Effective mass along ∇x from the ground state's density, in a hexagonal lattice with space group P3c1

In the infinite continuum, H = −∇² + (∇²√ρ)/√ρ has ground state √ρ, where

ρ = 1 − 0.35 C₁ − 0.1 C₂
C₁ = [sin(2x − y) − sin(x − 2y) − sin(x + y)] cos z
C₂ = sin(x + 2z) − sin(y − 2z) − sin(x − y − 2z)

The coordinates are the phases of the reciprocal basis vectors, in which ∇² = ∂x² + ∂x∂y + ∂y² + 1.5∂z². For small k along ∇x the lowest band is φ|k|². Bound φ = m/m*, which is also a mean-field condensate's superfluid fraction at this density.

Bounds and percentage ranges are rounded outwards (lower limits down, upper ones up). Percentages come from the printed numbers.

For periodic u, the state √ρ exp(iκ(x + u)) has energy κ²J, where J = ⟨ρ|∇(x + u)|²⟩ is a mean over the cell. The best u is exact to order κ², so φ = min J. Subdividing the cell proves 0.08 ≤ ρ ≤ 1.92, so φ ≥ 0.08. By Cauchy–Schwarz, any conserved current also gives a lower bound. A uniform one gives φ ≥ 1/⟨1/ρ⟩ ≥ 0.84. At fixed x, ρ averages to 1, so no u(x) improves on φ ≤ 1.

Any u has a residual r = ∇·ρ∇(x + u), and correcting it would lower J by exactly ⟨r (−∇·ρ∇)⁻¹ r⟩. Replacing ρ there by its extremes puts the minimum between J − R/0.08 and J − R/1.92, where R = ⟨r (−∇²)⁻¹ r⟩. These 32 waves are needed, with −∇²f = tf:

wave | t | mean square
f₁ = cos(2x − y + z) − cos(x + y + z) | 4.5 | 1
f₂ = cos(2x − y − z) − cos(x + y − z) | 4.5 | 1
f₃ = cos(x + 2z) | 7 | 1/2
f₄ = cos(y − 2z) + cos(x − y − 2z) | 7 | 1
f₅ = sin(y − z) − sin(x − y − z) | 2.5 | 1
f₆ = sin(2x − y) + sin(x + y) | 3 | 1
f₇ = sin(2y + z) − sin(2x − 2y + z) | 5.5 | 1
f₈ = sin 2z | 6 | 1/2
f₉ = sin(3x − y + z) − sin(2x + y + z) | 8.5 | 1
f₁₀ = sin(3x − 2y − z) − sin(x + 2y − z) | 8.5 | 1
f₁₁ = sin(2x − 3y − z) + sin(x − 3y + z) | 8.5 | 1
f₁₂ = sin 3x | 9 | 1/2
f₁₃ = sin 3y + sin(3x − 3y) | 9 | 1
f₁₄ = sin(2x − y + 2z) + sin(x + y + 2z) | 9 | 1
f₁₅ = sin(2x − y − 2z) + sin(x + y − 2z) | 9 | 1
f₁₆ = cos(x − 2y) sin 2z | 9 | 1/4
f₁₇ = sin(4x − 2y) + sin(2x + 2y) | 12 | 1
f₁₈ = sin(y − 3z) − sin(x − y − 3z) | 14.5 | 1
f₁₉ = sin(3x + 2z) | 15 | 1/2
f₂₀ = sin(3x − 2z) | 15 | 1/2
f₂₁ = sin(3y + 2z) + sin(3x − 3y + 2z) | 15 | 1
f₂₂ = sin(3y − 2z) + sin(3x − 3y − 2z) | 15 | 1
f₂₃ = sin(2y + 3z) − sin(2x − 2y + 3z) | 17.5 | 1
f₂₄ = sin(4x − 2y + 2z) + sin(2x + 2y + 2z) | 18 | 1
f₂₅ = sin(4x − 2y − 2z) + sin(2x + 2y − 2z) | 18 | 1
f₂₆ = sin(3x − y + 3z) − sin(2x + y + 3z) | 20.5 | 1
f₂₇ = sin(3x − 2y − 3z) − sin(x + 2y − 3z) | 20.5 | 1
f₂₈ = sin(2x − 3y − 3z) + sin(x − 3y + 3z) | 20.5 | 1
f₂₉ = sin(x − 4z) | 25 | 1/2
f₃₀ = sin(y + 4z) + sin(x − y + 4z) | 25 | 1
f₃₁ = sin(2x + 4z) | 28 | 1/2
f₃₂ = sin(2y − 4z) + sin(2x − 2y − 4z) | 28 | 1

∇x·∇C₁ = 0.75 f₁ + 0.75 f₂ and ∇x·∇C₂ = f₃ − 0.5 f₄. So u = 0 has r = −0.2625 f₁ − 0.2625 f₂ − 0.1 f₃ + 0.05 f₄ and R = 0.2625²×1/4.5 + 0.2625²×1/4.5 + 0.1²×(1/2)/7 + 0.05²×1/7 ≈ 0.03170, giving 0.603 ≤ φ ≤ 0.984, which gains nothing from below. Next vary u in f₁, f₂, f₃ and f₄.

−∇·(C₁∇f₁) = (3/8) f₆ − (3/2) f₈ − (9/4) f₁₂ − (9/8) f₁₃ + (9/8) f₁₄ + (9/4) f₁₆ + (3/2) f₁₇ − (15/4) f₁₉ − (15/8) f₂₁ + (9/4) f₂₄
−∇·(C₂∇f₁) = −(3/2) f₁₀ − (15/4) f₂₃ + (9/2) f₂₆
−∇·(C₁∇f₂) = (3/8) f₆ + (3/2) f₈ − (9/4) f₁₂ − (9/8) f₁₃ + (9/8) f₁₅ − (9/4) f₁₆ + (3/2) f₁₇ − (15/4) f₂₀ − (15/8) f₂₂ + (9/4) f₂₅
−∇·(C₂∇f₂) = −(3/4) f₇ + (3/2) f₉ + 3 f₁₈ − (9/2) f₂₇
−∇·(C₁∇f₃) = −(5/8) f₅ + f₇ + (11/8) f₉ − (17/8) f₁₈ + (5/2) f₂₃ + (23/8) f₂₆
−∇·(C₂∇f₃) = −(3/4) f₆ + (25/4) f₃₀ + 7 f₃₁
−∇·(C₁∇f₄) = (5/8) f₅ − f₇ + (11/8) f₁₀ − (11/8) f₁₁ + (17/8) f₁₈ − (5/2) f₂₃ + (23/8) f₂₇ − (23/8) f₂₈
−∇·(C₂∇f₄) = (3/4) f₆ − (25/2) f₂₉ + (25/4) f₃₀ − 7 f₃₂

With coefficients c₁, c₂, c₃ and c₄, J = 1 + 0.525 c₁ + 0.525 c₂ + 0.1 c₃ − 0.1 c₄ + 4.5 c₁² + 4.5 c₂² + 3.5 c₃² + 7 c₄². Near its minimum, u = −0.058 f₁ − 0.058 f₂ − 0.014 f₃ + 0.007 f₄ has J ≈ 0.9683 and
r = −0.0015 f₁ − 0.0015 f₂ − 0.002 f₃ + 0.001 f₄ + 0.00459375 f₅ − 0.01365 f₆ − 0.003 f₇ − 0.0154375 f₉ + 0.01206875 f₁₀ − 0.00336875 f₁₁ + 0.09135 f₁₂ + 0.045675 f₁₃ − 0.0228375 f₁₄ − 0.0228375 f₁₅ − 0.0609 f₁₇ − 0.00178125 f₁₈ + 0.076125 f₁₉ + 0.076125 f₂₀ + 0.0380625 f₂₁ + 0.0380625 f₂₂ + 0.003375 f₂₃ − 0.045675 f₂₄ − 0.045675 f₂₅ − 0.0401875 f₂₆ + 0.03314375 f₂₇ − 0.00704375 f₂₈ − 0.00875 f₂₉ − 0.004375 f₃₀ − 0.0098 f₃₁ − 0.0049 f₃₂.
Then R ≈ 0.00219 (its largest parts being 21% from f₁₂, 14% from f₁₇ and 11% from f₁₃), so 0.940 ≤ φ ≤ 0.968. The best u has the symmetry of ∇x·∇ρ, and all such waves up to a cutoff give:

symmetrized waves in u | J ≤ | φ ≥ | φ ≤ | width/(1 − φ) | time
41 with t ≤ 7 | 0.969 | 0.941 | 0.968 | 78% | 2 ms
96 with t ≤ 13 | 0.967 | 0.952 | 0.967 | 44% | 3 ms
222 with t ≤ 22.5 | 0.9656 | 0.9636 | 0.9656 | 5.8% | 5 ms

So 1.0356 ≤ m*/m ≤ 1.0378. The table's percentages take 1 − φ as 0.0344. Second order in ρ − 1 gives 1 − 0.03170, which is provably too high, by 7.8% to 13% of 1 − φ. Along ∇z, φ lies in [0.9529, 0.9531], so that direction is heavier.

Changing the modulation gives:

ρ | second order | certified φ
1 − 0.175 C₁ − 0.05 C₂ | 0.9921 | [0.9919, 0.9920]
1 − 0.1 C₂ | 0.9989 | [0.9989, 0.9990]
1 − 0.35 C₁ | 0.9694 | [0.9657, 0.9668]